OH⁸⁺ at a bond length of 1, lowest π state: a moment bootstrap for the energy, and which identities to add

An electron moves around two fixed nuclei on the z axis: A, of charge 8, at z = −0.5, and B, of charge 1, at z = 0.5. Its distances are a from A and b from B. E is the lowest level with angular momentum 1 about the z axis. In atomic units, without the constant Coulomb energy between A and B,
  H = −∇²/2 + V, with V = −8/a − 1/b.
A large variational calculation gives E ≈ −8.91820 (computed), and the continuum for this symmetry starts at 0. The task is to prove a lower bound without a basis set.

The configurations are |a − b| ≤ 1 ≤ a + b. Let c = (a² + b² − 1)/(2ab), the cosine of the angle between the directions to A and B. The lowest state is unique and has no nodes beyond those that its symmetry forces, so it is χ times a function of a and b, where χ = x + iy. As ∇²χ = 0, ∇²(χf) = χΔf, where Δf = ∇²f + 2∇χ·∇f/χ. Then
  |∇a|² = 1, |∇b|² = 1, ∇a·∇b = c, Δa = 4/a, Δb = 4/b.

Let ψ be the lowest state, ⟨X⟩ the mean of X with weight |ψ|², and g = ∇ ln(ψ/χ). For any function f, ⟨f(H − E)⟩ = 0, which after integrating by parts reads
  ⟨f|g|²/2 + f(V − E) − Δf/4⟩ = 0.
For any vector field Y, integrating by parts gives
  ⟨Y·g + div Y/2⟩ = 0,
where div includes the weight |χ|², so that div(h∇v) = ∇h·∇v + hΔv. Here Y and ∇f must stay bounded near the charges, have no jumps, and grow at most like a power, so that no boundary term is left. The bootstrap keeps a few of these identities, forgets that they come from a wave function, and allows any probability distribution of the configuration and of g that satisfies them. The bound is the lowest energy of any allowed distribution. An identity that this distribution already satisfies can't improve it alone. One that it violates may not either, if other distributions tie with it. To prove a bound, add the identities with multipliers, so that f and Y become sums. Completing the square in g gives
  ⟨f(V − E) − Δf/4 + div Y/2 − |Y|²/(2f)⟩ ≤ 0, provided that f ≥ 0.
So if the function in these brackets is nowhere negative with E₀ in place of E, then (E − E₀)⟨f⟩ ≥ 0, and E ≥ E₀. “Proved” means that this was verified rigorously for all configurations by Bernstein subdivision. Proved bounds are rounded down, and the gaps and their percentages come from the bounds and E as printed. Limits are for ε → 0⁺, and a vanishing probability can still add to a mean that is large there. The distributions are rounded, so they meet even the kept identities only to within about 3% of their terms.

Each round scans a list of 29 simple identities for single additions, taking each f with its matching Y. It also looks for groups, by adding all the identities up to some degree and, if they gain, dropping the least useful in turn. It sets aside additions that gain too little, are numerically doubtful, or would bring more than 6 new identities or 17 in all. Of the rest it keeps the one with the largest estimate of ln(old gap/new gap)/(n + 1), even if another has a better bound. Here n is the number of identities added, and the gap is to the computed E. Any other additions shown are picked afterwards, and only if their bounds are worse and don't nearly tie. The tests on the distributions also come afterwards, and play no part in the choice.

Start with (1), (2) and (3):
  (1) f = 1: ⟨|g|²⟩/2 − 8⟨1/a⟩ − ⟨1/b⟩ − E = 0.
  (2) Y = ∇a: ⟨∇a·g⟩ + 2⟨1/a⟩ = 0.
  (3) Y = ∇b: ⟨∇b·g⟩ + 2⟨1/b⟩ = 0.
With f = 1 and Y = 4∇a + 0.5∇b, E ≥ −10.13 is proved, which leaves a gap of 1.2 to the computed E.
The allowed distribution with the lowest energy is about this one (computed), which no wave function has:
  probability 1 at a = 1, b = 2 (on the axis, on the side of A), with g = −4∇a − 0.5∇b
  probability 1.8ε at a = 1 + ε, b = ε (at B), with g = −4∇a − 0.5∇b
  probability 1.3ε at a = ε, b = 1 + ε (at A), with g = −4∇a − 0.5∇b

Round 1. Some of the candidate identities, tested on this distribution with E = −10.13:
  (4) f = b: ⟨b|g|²⟩/2 − ⟨1/b⟩ − 1 − 8⟨b/a⟩ − E⟨b⟩ = 0.
    Here the left side is 20.3 − 2.3 − 1.0 − 26.4 + 20.3 ≈ 10.9.
  (5) Y = b∇a: ⟨b∇a·g⟩ + 2⟨b/a⟩ + ⟨c⟩/2 = 0.
    Here the left side is −9.00 + 6.60 + 0.50 ≈ −1.90.
  (6) Y = b∇b: ⟨b∇b·g⟩ + 5/2 = 0.
    Here the left side is −9.00 + 2.50 ≈ −6.50.
  (7) f = ab: ⟨ab|g|²⟩/2 − ⟨a/b⟩ − ⟨b/a⟩ − ⟨a⟩ − 8⟨b⟩ − ⟨c⟩/2 − E⟨ab⟩ = 0.
    Here the left side is 20.3 − 2.3 − 3.3 − 1.0 − 16.0 − 0.5 + 20.3 ≈ 17.5.
  (8) Y = ab∇a: ⟨ab∇a·g⟩ + 5⟨b⟩/2 + ⟨ac⟩/2 = 0.
    Here the left side is −9.00 + 5.00 + 0.50 ≈ −3.50.
  (9) Y = ab∇b: ⟨ab∇b·g⟩ + 5⟨a⟩/2 + ⟨bc⟩/2 = 0.
    Here the left side is −9.00 + 2.50 + 1.00 ≈ −5.50.
  (10) Y = a∇a: ⟨a∇a·g⟩ + 5/2 = 0.
    Here the left side is −4.50 + 2.50 ≈ −2.00.
Adding identities to those kept so far would give (computed):
  (4), (5) and (6): E ≥ −9.26
  (7), (8) and (9): no gain (meaning under about 1% of what is left to gain)
  (4), (5) and (10): E ≥ −9.00
Keep (4), (5) and (10). Leaving one of them out would give, for example (computed):
  (4) and (5) alone: E ≥ −9.36
  (4) and (10) alone: no gain
With f = 1 + 3.7b and Y = (2.81 − 0.33a + 16b)∇a + 2.57∇b, E ≥ −9.002 is proved, which leaves a gap of 0.084.
The allowed distribution with the lowest energy is about this one (computed), which no wave function has:
  probability 0.555 at a = 0.35, b = 1.09 (on the side of A), with g = −4∇a − 0.51∇b
  probability 0.24 at a = 0.94, b = 1.94 (on the axis, on the side of A), with g = −4.1∇a − 0.31∇b
  probability 0.2 at a = 0.97, b = 0.34 (on the side of B), with g = −3.51∇a − 1.14∇b
  probability 0.005 at a = 0.775, b = 0.225 (between A and B, on the side of B), with g = −3.36∇a − 1.4∇b

Round 2. Some of the candidate identities, tested on this distribution with E = −9.002:
  (6) as above.
    Here the left side is −3.44 + 2.50 ≈ −0.94.
  (11) f = a: ⟨a|g|²⟩/2 − ⟨1/a⟩ − 8 − ⟨a/b⟩ − E⟨a⟩ = 0.
    Here the left side is 5.33 − 2.05 − 8.00 − 0.88 + 5.56 ≈ −0.04.
  (12) Y = a∇b: ⟨a∇b·g⟩ + 2⟨a/b⟩ + ⟨c⟩/2 = 0.
    Here the left side is −1.68 + 1.76 + 0.24 ≈ 0.32.
  (13) f = b²: ⟨b²|g|²⟩/2 − 5/2 − 8⟨b²/a⟩ − ⟨b⟩ − E⟨b²⟩ = 0.
    Here the left side is 14.9 − 2.5 − 23.0 − 1.1 + 14.3 ≈ 2.6.
  (14) Y = b²∇a: ⟨b²∇a·g⟩ + 2⟨b²/a⟩ + ⟨bc⟩ = 0.
    Here the left side is −6.84 + 5.74 + 0.72 ≈ −0.38.
  (15) Y = b²∇b: ⟨b²∇b·g⟩ + 3⟨b⟩ = 0.
    Here the left side is −5.43 + 3.42 ≈ −2.01.
Adding identities to those kept so far would give (computed):
  (6) and (11): E ≥ −8.973
  (11) and (12): E ≥ −8.975
  (12): E ≥ −8.996
  (13), (14) and (15): E ≥ −8.989
Keep (6) and (11). Leaving one of them out would give, for example (computed):
  (11) alone: E ≥ −8.996
  (6) alone: E ≥ −8.992
With f = 1 − 0.4a + 0.679b and Y = (3.535 − 1.72a + 3b)∇a + (0.662 − 0.1b)∇b, E ≥ −8.975 is proved, which leaves a gap of 0.057.
The allowed distribution with the lowest energy is about this one (computed), which no wave function has:
  probability 0.907 at a = 0.47, b = 1.11 (on the side of A), with g = −3.87∇a − 0.35∇b
  probability 0.093 at a = 1.17, b = 0.41 (on the side of B), with g = −3.4∇a − 0.77∇b
  probability 0.085ε at a = 1/ε, b = 1/ε + 1 (far away, on the axis, on the side of A), with g = −4.59∇a + 0.36∇b

Round 3. Some of the candidate identities, tested on this distribution with E = −8.975:
  (13) as above.
    Here the left side tends to +∞.
  (15) as above.
    Here the left side tends to −∞.
  (7) as above.
    Here the left side tends to +∞.
  (8) as above.
    Here the left side tends to −∞.
  (9) as above.
    Here the left side tends to −∞.
  (12) as above.
    Here the left side is −1.52 + 1.30 + 0.22 ≈ 0.00.
  (14) as above.
    Here the left side tends to −∞.
Adding identities to those kept so far would give (computed):
  (7), (8) and (9): E ≥ −8.953
  (12): no gain
  (13), (14) and (15): E ≥ −8.941
Keep (13), (14) and (15). Leaving one of them out would give, for example (computed):
  (13) and (15) alone: E ≥ −8.942
  (13) and (14) alone: E ≥ −8.954
With f = 1 − 0.36a + 0.347b + 0.008b² and Y = (3.44 − 1.5a + 1.9b − 0.1b²)∇a + (0.498 − 0.22b + 0.07b²)∇b, E ≥ −8.942 is proved, which leaves a gap of 0.024.
The allowed distribution with the lowest energy is about this one (computed), which no wave function has:
  probability 0.487 at a = 0.575, b = 1.022 (on the side of A), with g = −3.82∇a − 0.3∇b
  probability 0.27 at a = 0.535, b = 1.008 (on the side of A), with g = −3.82∇a − 0.3∇b
  probability 0.17 at a = 0.7, b = 1.7 (on the axis, on the side of A), with g = −3.92∇a − 0.24∇b
  probability 0.051 at a = 1.5, b = 1.3 (on the side of B), with g = −3.78∇a − 0.36∇b
  probability 0.014 at a = 0.04, b = 0.96 (between A and B, on the side of A), with g = −3.85∇a − 0.26∇b
  probability 0.008 at a = 1.1, b = 0.1 (on the axis, on the side of B), with g = −3.1∇a − 0.75∇b

Round 4. Some of the candidate identities, tested on this distribution with E = −8.942:
  (7) as above.
    Here the left side is 5.90 − 0.63 − 2.17 − 0.63 − 9.12 − 0.22 + 6.57 ≈ −0.30.
  (8) as above.
    Here the left side is −2.94 + 2.85 + 0.16 ≈ 0.07.
  (9) as above.
    Here the left side is −1.80 + 1.57 + 0.28 ≈ 0.05.
  (16) f = b³: ⟨b³|g|²⟩/2 − 9⟨b⟩/2 − 8⟨b³/a⟩ − ⟨b²⟩ − E⟨b³⟩ = 0.
    Here the left side is 14.4 − 5.1 − 24.0 − 1.4 + 15.7 ≈ −0.4.
  (17) Y = b³∇a: ⟨b³∇a·g⟩ + 2⟨b³/a⟩ + 3⟨b²c⟩/2 = 0.
    Here the left side is −7.09 + 6.00 + 1.17 ≈ 0.08.
  (18) f = a²: ⟨a²|g|²⟩/2 − 5/2 − ⟨a²/b⟩ − 8⟨a⟩ − E⟨a²⟩ = 0.
    Here the left side is 3.57 − 2.50 − 0.47 − 5.03 + 3.99 ≈ −0.44.
  (19) Y = a²∇a: ⟨a²∇a·g⟩ + 3⟨a⟩ = 0.
    Here the left side is −1.78 + 1.89 ≈ 0.11.
  (20) Y = a²∇b: ⟨a²∇b·g⟩ + 2⟨a²/b⟩ + ⟨ac⟩ = 0.
    Here the left side is −1.10 + 0.94 + 0.31 ≈ 0.15.
  (21) Y = b³∇b: ⟨b³∇b·g⟩ + 7⟨b²⟩/2 = 0.
    Here the left side is −4.96 + 4.81 ≈ −0.15.
  (12) as above.
    Here the left side is −1.40 + 1.27 + 0.22 ≈ 0.09.
Adding identities to those kept so far would give (computed):
  (7), (8) and (9): E ≥ −8.9357
  (18), (19) and (20): E ≥ −8.9386
  (12): no gain
  (16), (17) and (21): E ≥ −8.9287
Keep (16), (17) and (21). Leaving one of them out would give, for example (computed):
  (16) and (17) alone: E ≥ −8.9298
  (16) and (21) alone: E ≥ −8.9406
With f = 1 − 0.34a + 1.441b − 1.154b² + 0.346b³ and Y = (3.1629 − 1.434a + 6.9b − 5.2b² + 1.5b³)∇a + (1.1887 − 1.605b + 0.74b² − 0.04b³)∇b, E ≥ −8.9291 is proved, which leaves a gap of 0.011.
The allowed distribution with the lowest energy is about this one (computed), which no wave function has:
  probability 0.506 at a = 0.643, b = 1.397 (on the side of A), with g = −3.92∇a − 0.19∇b
  probability 0.32 at a = 0.514, b = 0.971 (on the side of A), with g = −3.85∇a − 0.2∇b
  probability 0.11 at a = 1.11, b = 0.57 (on the side of B), with g = −3.61∇a − 0.45∇b
  probability 0.064 at a = 0.135, b = 0.865 (between A and B, on the side of A), with g = −3.86∇a − 0.21∇b
  probability 0.0058ε³ at a = 1/ε, b = 1/ε + 1 (far away, on the axis, on the side of A), with g = −4.34∇a + 0.12∇b

Round 5. Some of the candidate identities, tested on this distribution with E = −8.9291:
  (18) as above.
    Here the left side is 3.37 − 2.50 − 0.48 − 4.96 + 3.84 ≈ −0.73.
  (19) as above.
    Here the left side is −1.70 + 1.86 ≈ 0.16.
  (20) as above.
    Here the left side is −1.02 + 0.95 + 0.33 ≈ 0.26.
  (12) as above.
    Here the left side is −1.41 + 1.25 + 0.22 ≈ 0.06.
  (22) f = a³: ⟨a³|g|²⟩/2 − 9⟨a⟩/2 − ⟨a³/b⟩ − 8⟨a²⟩ − E⟨a³⟩ = 0.
    Here the left side is 2.60 − 2.79 − 0.41 − 3.44 + 2.99 ≈ −1.05.
  (23) Y = a³∇a: ⟨a³∇a·g⟩ + 7⟨a²⟩/2 = 0.
    Here the left side is −1.31 + 1.51 ≈ 0.20.
  (24) Y = a³∇b: ⟨a³∇b·g⟩ + 2⟨a³/b⟩ + 3⟨a²c⟩/2 = 0.
    Here the left side is −0.800 + 0.810 + 0.352 ≈ 0.362.
Adding identities to those kept so far would give (computed):
  (18), (19) and (20): E ≥ −8.9273
  (12): no gain
  (19): no gain
  (22), (23) and (24): E ≥ −8.9226
Keep (22), (23) and (24). Leaving one of them out would give, for example (computed):
  (22) and (23) alone: E ≥ −8.9271
  (22) and (24) alone: E ≥ −8.9280
With f = 1 − 0.013a + 1.2513b − 1.0754b² − 0.052a³ + 0.315b³ and Y = (3.2618 − 0.149a + 6.3b − 5b² − 0.28a³ + 1.4b³)∇a + (1.122 − 1.613b + 0.76b² + 0.05a³ − 0.06b³)∇b, E ≥ −8.9229 is proved, which leaves a gap of 0.0047.

With 17 identities, the gap is 0.39% of the first one, and 0.053% of the binding energy.